Building the Kantorovich potential of four electrons on 7 sites of a diamond lattice

A finite lattice model has four electrons, at most one per site. With coordinates in units of 1/√3, the sites are A (2,2,0), B (0,4,0), C (1,1,1), D (3,3,1), E (2,0,2), F (2,4,2), G (1,3,3). The screened pair energy 120 exp(−r/5)/r is rounded to w = 98, 53, 43, 33, 24 at squared distances r² = 1, 8/3, 11/3, 16/3, 8. The mean occupations are ρ = A 0.5, B 0.4, C 0.5, D 0.5, E 0.4, F 0.8, G 0.9. A plan is a mixture of configurations (lists of occupied sites) with these means, and V is the least mean repulsion of any plan. No quantum state with these occupations has less.

The pair energies are
   B  C  D  E  F  G
A 53 98 98 53 53 43
B    43 43 24 53 43
C       53 98 43 53
D          43 98 53
E             33 43
F                98

Given any potential u on the sites, call a configuration's repulsion minus its sum of u its net energy. If c is the lowest of the 35 net energies, averaging gives V ≥ c + Σ u_i ρ_i. Start from the Hartree potential Σ_{j≠i} w_ij ρ_j, rounded: u = A 222, B 160, C 214, D 236, E 172, F 220, G 187. The lowest is BCDG, with c = 288 − 160 − 214 − 236 − 187 = −509, so V ≥ −509 + 813.1 = 304.1.

If every lowest configuration has at most k electrons in a set S, but ρ(S) > k, raising u on S by δ gains δ(ρ(S) − k), until a fuller configuration ties. Each step scans many sets for an S with a large gain. It lists the configurations that are lowest, then one that ties with them soonest and its present net energy.
1. S = FG has ρ = 1.7 but gets 1 from BCDG. AEFG has 2 there, at 323 − 222 − 172 − 220 − 187 = −478, so δ = 31. Now u = (222, 160, 214, 236, 172, 251, 218), c = −540, V ≥ 325.8.
2. S = CFG has ρ = 2.2 but gets 2 from AEFG, BCDG. CDFG has 3 there, at 398 − 214 − 236 − 251 − 218 = −521, so δ = 19. Now u = (222, 160, 233, 236, 172, 270, 237), c = −578, V ≥ 329.6.
3. S = ABDFG has ρ = 3.1 but gets 3 from AEFG, BCDG, CDFG. ABFG has 4 there, at 343 − 222 − 160 − 270 − 237 = −546, so δ = 32. Now u = (254, 192, 233, 268, 172, 302, 269), c = −674, V ≥ 332.8.
4. S = BDEF has ρ = 2.1 but gets 2 from ABFG, AEFG, BCDG, CDFG. BCDF has 3 there, at 333 − 192 − 233 − 268 − 302 = −662, so δ = 12. Now u = (254, 204, 233, 280, 184, 314, 269), c = −698, V ≥ 334.

The lowest configurations can now be mixed into ρ, and such a plan attains the bound:
probability | configuration | repulsion | sum of u
0.4 | AEFG | 53 + 53 + 43 + 33 + 43 + 98 = 323 | 1021
0.2 | BCDG | 43 + 43 + 43 + 53 + 53 + 53 = 288 | 986
0.2 | CDFG | 53 + 43 + 53 + 98 + 53 + 98 = 398 | 1096
0.1 | ABFG | 53 + 53 + 43 + 53 + 43 + 98 = 343 | 1041
0.1 | BCDF | 43 + 43 + 53 + 53 + 43 + 98 = 333 | 1031
Hence V = 0.4·323 + 0.2·288 + 0.2·398 + 0.1·343 + 0.1·333 = 334, which is 72.38 below the mean field, Σ_{i<j} w_ij ρ_i ρ_j = 406.38. Relative to that 72.38, the gap was 41% initially, 11% after step 1, 6.1% after step 2 and 1.7% after step 3.